Casimir bounds for V₁₁ as an 11-site fragment of the face-centred cubic lattice

Sites 1…5, 8, 9, 10, 11 are V⁴⁺ (s = 1/2); sites 6, 7 are V³⁺ (s = 1). H = Σ J Sᵢ·Sⱼ over 20 bonds (model values, cm⁻¹):
J = 200 on 1–2, 1–5, 2–4, 3–5, 3–9, 4–10, 8–10, 9–11
J = 120 on 1–3, 1–4, 2–8, 5–11
J = 60 on 2–6, 3–7, 4–6, 5–7, 6–8, 7–11
J = 20 on 6–10, 7–9
Bound E₀, the lowest of its 4608 energies, by splitting H into solvable pieces.

Bounds are rounded outwards (lower ones down, upper ones up). Gaps, the slack and its shares come from the printed numbers.

If H is a sum of pieces, E₀ is at least the sum of their lowest eigenvalues. S(A) sums the spins on the sites A, so S(A)² = Σ s(s+1) + 2Σ Sᵢ·Sⱼ. Two such spins of sizes a and b, coupled to c (written a ⊗ b → c), have S(A)·S(B) = [c(c+1) − a(a+1) − b(b+1)]/2. Images are under (2 5)(3 4)(6 7)(8 11)(9 10).

Minimizing each bond, E₀ ≥ −8×200×(1/2)×(1/2 + 1) − 4×120×(1/2)×(1/2 + 1) − 6×60×(1/2)×(1 + 1) − 2×20×(1/2)×(1 + 1) = −1960. That would need S₁·S(2,3,4,5) = −4×0.75 = −3, below its minimum −1.5.

A star is a site with some of its neighbours. A linear program shares the couplings among stars:
  60 S₁·S(2,3,4,5) ≥ −60×(1/2)×(2 + 1) = −90
  60 S₂·S(1,4,6,8) ≥ −60×(1/2)×(5/2 + 1) = −105; likewise S₅·S(1,3,7,11)
  60 S₃·S(1,5,7,9) ≥ −60×(1/2)×(5/2 + 1) = −105; likewise S₄·S(1,2,6,10)
  60 S₈·S(2,6,10) ≥ −60×(1/2)×(2 + 1) = −90; likewise S₁₁·S(5,7,9)
  20 S₉·S(3,7,11) ≥ −20×(1/2)×(2 + 1) = −30; likewise S₁₀·S(4,6,8)
  80 S₂·S(1,4) ≥ −80×(1/2)×(1 + 1) = −80; likewise S₅·S(1,3)
  120 S₉·S(3,11) ≥ −120×(1/2)×(1 + 1) = −120; likewise S₁₀·S(4,8)
Pairs in several pieces get their full J: 80 + 2×60 = 200 on 1–2, 2–4; 2×60 = 120 on 1–3, 2–8; 120 + 60 + 20 = 200 on 3–9, 8–10 (and pairs equivalent by symmetry). So E₀ ≥ −90 − 2×105 − 2×105 − 2×90 − 2×30 − 2×80 − 2×120 = −1150. No weights do better: ⟨Sᵢ·Sⱼ⟩ = −0.5 on 1–2, 1–5, 2–4, 2–6, 3–5, 3–7, 3–9, 4–6, 4–10, 5–7, 6–10, 7–9, 8–10, 9–11; −0.25 on 1–3, 1–4, 2–8, 5–11; −0.75 on 6–8, 7–11 obeys all such inequalities at this energy. But it makes S(1,2,4)² = 2.25 + 2×(−2×0.5 − 0.25) = −0.25, below its minimum 0.75.

Adding triangles:
  60 S₂·S(1,4,6,8) ≥ −60×(1/2)×(5/2 + 1) = −105; likewise S₅·S(1,3,7,11)
  20 S₃·S(5,7,9) ≥ −20×(1/2)×(2 + 1) = −30; likewise S₄·S(2,6,10)
  60 S₈·S(2,6,10) ≥ −60×(1/2)×(2 + 1) = −90; likewise S₁₁·S(5,7,9)
  20 S₁·S(2,5) ≥ −20×(1/2)×(1 + 1) = −20
  60 S(1,2,4)² ≥ 60×(1/2)×(3/2) = 45; likewise S(1,3,5)²
  20 S₃·S(7,9) ≥ −20×(1/2)×(3/2 + 1) = −25; likewise S₄·S(6,10)
  10 S(3,7,9)² ≥ 0; likewise S(4,6,10)²
  140 S₉·S(3,11) ≥ −140×(1/2)×(1 + 1) = −140; likewise S₁₀·S(4,8)
Pairs in several pieces get their full J: 120 + 60 + 20 = 200 on 1–2, 2–4; 2×60 = 120 on 2–8; 3×20 = 60 on 3–7; 140 + 3×20 = 200 on 3–9; 140 + 60 = 200 on 8–10 (and pairs equivalent by symmetry). Subtract the squares' s(s+1) terms, 400×0.75 + 20×2 = 340. So E₀ ≥ −2×105 − 2×30 − 2×90 − 20 + 2×45 − 2×25 − 2×140 − 340 = −1050. Bicliques such as S(2,10)·S(4,6,8) gain nothing.

S(A)², S(B)² and S(A)·S(B) commute, so mixed pieces are solvable too, bonded or not:
  60 S(6,10)·S(2,4,8) + 10 S(6,10)² + 50 S(2,4,8)² is least at 3/2 ⊗ 3/2 → 0: 60×(−3.75) + 10×3.75 + 50×3.75 = 0 [2 images]
  60 S(1,2,4)² ≥ 60×(1/2)×(3/2) = 45; likewise S(1,3,5)²
  70 S(3,9,11)² ≥ 70×(1/2)×(3/2) = 52.5; likewise S(4,8,10)²
  80 S₁·S₂ ≥ −80×(1/2)×(1/2 + 1) = −60; likewise S₁·S₅
  −20 S₂·S₄ ≥ −20×(1/2)×(1/2) = −5; likewise S₃·S₅
  20 S₂·S₈ ≥ −20×(1/2)×(1/2 + 1) = −15; likewise S₅·S₁₁
  −60 S₂·S₁₀ ≥ −60×(1/2)×(1/2) = −15; likewise S₅·S₉
  −240 S₃·S₁₁ ≥ −240×(1/2)×(1/2) = −60; likewise S₄·S₈
Pairs in several pieces get their full J: 120 + 80 = 200 on 1–2; 120 + 100 − 20 = 200 on 2–4; 100 + 20 = 120 on 2–8; 60 − 60 = 0 on 2–10; 140 + 60 = 200 on 3–9, 8–10; 140 + 100 − 240 = 0 on 3–11 (and pairs equivalent by symmetry). Subtract the squares' s(s+1) terms, 20×2 + 1100×0.75 = 865. So E₀ ≥ 2×45 + 2×52.5 − 2×60 − 2×5 − 2×15 − 2×15 − 2×60 − 865 = −980.

Any state's mean energy bounds E₀ from above. A collinear state with 2, 5, 6, 7, 9, 10 down frustrates 1–3, 1–4, 2–6, 5–7, 6–10, 7–9 and gives −8×50 − 6×30 + 2×10 + 4×30 = −440. In a coupled state Sᵢ acts as gᵢS(A) (projection theorem), with g = 1 at first. Joining A to B adds the energy K times the product S(A)·S(B), where K = Σ J gᵢgⱼ over the bonds between them:
  Align S(2,10) to 1: g = 1/2.
  Align S(3,11) to 1: g = 1/2.
  Align S(4,8) to 1: g = 1/2.
  S₁ with S₅, 1/2 ⊗ 1/2 → 0: product (0 − 0.75 − 0.75)/2 = −0.75, K = 200, energy −150.
  S(2,10) with S(4,8), 1 ⊗ 1 → 0: product (0 − 2 − 2)/2 = −2, K = 3×200×(1/2)×(1/2) + 120×(1/2)×(1/2) = 180, energy −360.
  S(3,11) with S₉, 1 ⊗ 1/2 → 1/2: product (0.75 − 2 − 0.75)/2 = −1, K = 2×200×(1/2) = 200, energy −200; g scales by (2 − 1)/0.75 = 4/3 and −1/3.
  S(3,9,11) with S₇, 1/2 ⊗ 1 → 1/2: product (0.75 − 0.75 − 2)/2 = −1, K = 2×60×(2/3) + 20×(−1/3) = 220/3, energy −220/3; g scales by (0.75 − 1)/0.75 = −1/3 and 4/3.
  S(3,7,9,11) with S₆, 1/2 ⊗ 1 → 1/2: product (0.75 − 0.75 − 2)/2 = −1, K = 0, energy 0.
So E₀ ≤ −150 − 360 − 200 − 220/3 = −2350/3, with S = 1/2 carried by S(3,6,7,9,11).

method | certified E₀ | relative gap to −823.58
20 bonds | ≥ −1960.00 | 138%
+ 93 stars | ≥ −1150.00 | 40%
+ 10 triangles | ≥ −1050.00 | 27%
+ 16 bicliques | ≥ −1050.00 | 27%
16 pieces as above | ≥ −980.00 | 19%
best mixed pieces found on pairs, ≤ 6 connected sites, stars or bicliques (0.3 s) | ≥ −900.96 | 9.4%
SDP, ⟨O†O⟩ ≥ 0 for O linear in the spins (30 moments, <0.1 s) | ≥ −1334.37 | 62%
SDP, O quadratic (586 moments, 0.5 s) | ≥ −837.00 | 1.6%
collinear | ≤ −440.00 | 47%
coupled | ≤ −783.33 | 4.9%
diagonalization (blocks ≤ 290, <0.1 s) | −823.59 to −823.58 | 0

Uncertified ⟨Sᵢ·Sⱼ⟩, averaged over images, in the ground state (coupled state in brackets): −0.451 (−0.375) on 1–2, 0.118 (0.000) on 1–3, −0.340 (−0.250) on 2–4, 0.209 (0.000) on 2–6, −0.277 (−0.250) on 2–8, −0.476 (−0.333) on 3–7, −0.470 (−0.500) on 3–9, −0.500 (−0.333) on 6–8, 0.320 (0.167) on 6–10, −0.505 (−0.500) on 8–10. The last split's slack, −823.58 + 980 = 156.42, divides among its pieces by how far their means in that state (from unrounded correlations) exceed their minima:
piece | mean | minimum | share with images
80 S₁·S₂ | −36 | −60 | 31%
60 S(6,10)·S(2,4,8) + 10 S(6,10)² + 50 S(2,4,8)² | 15.6 | 0 | 20%
−20 S₂·S₄ | 6.8 | −5 | 15%
20 S₂·S₈ | −5.5 | −15 | 12%
60 S(1,2,4)² | 54.3 | 45 | 12%
−60 S₂·S₁₀ | −10.7 | −15 | 5%
70 S(3,9,11)² | 55.7 | 52.5 | 4%
−240 S₃·S₁₁ | −59.36 | −60 | 1%

Diagonalization finds S = 3/2 for the ground state, not the coupled state's 1/2. It puts other total spins, led by 1/2, above −819.78, so at least 3.8 cm⁻¹ higher.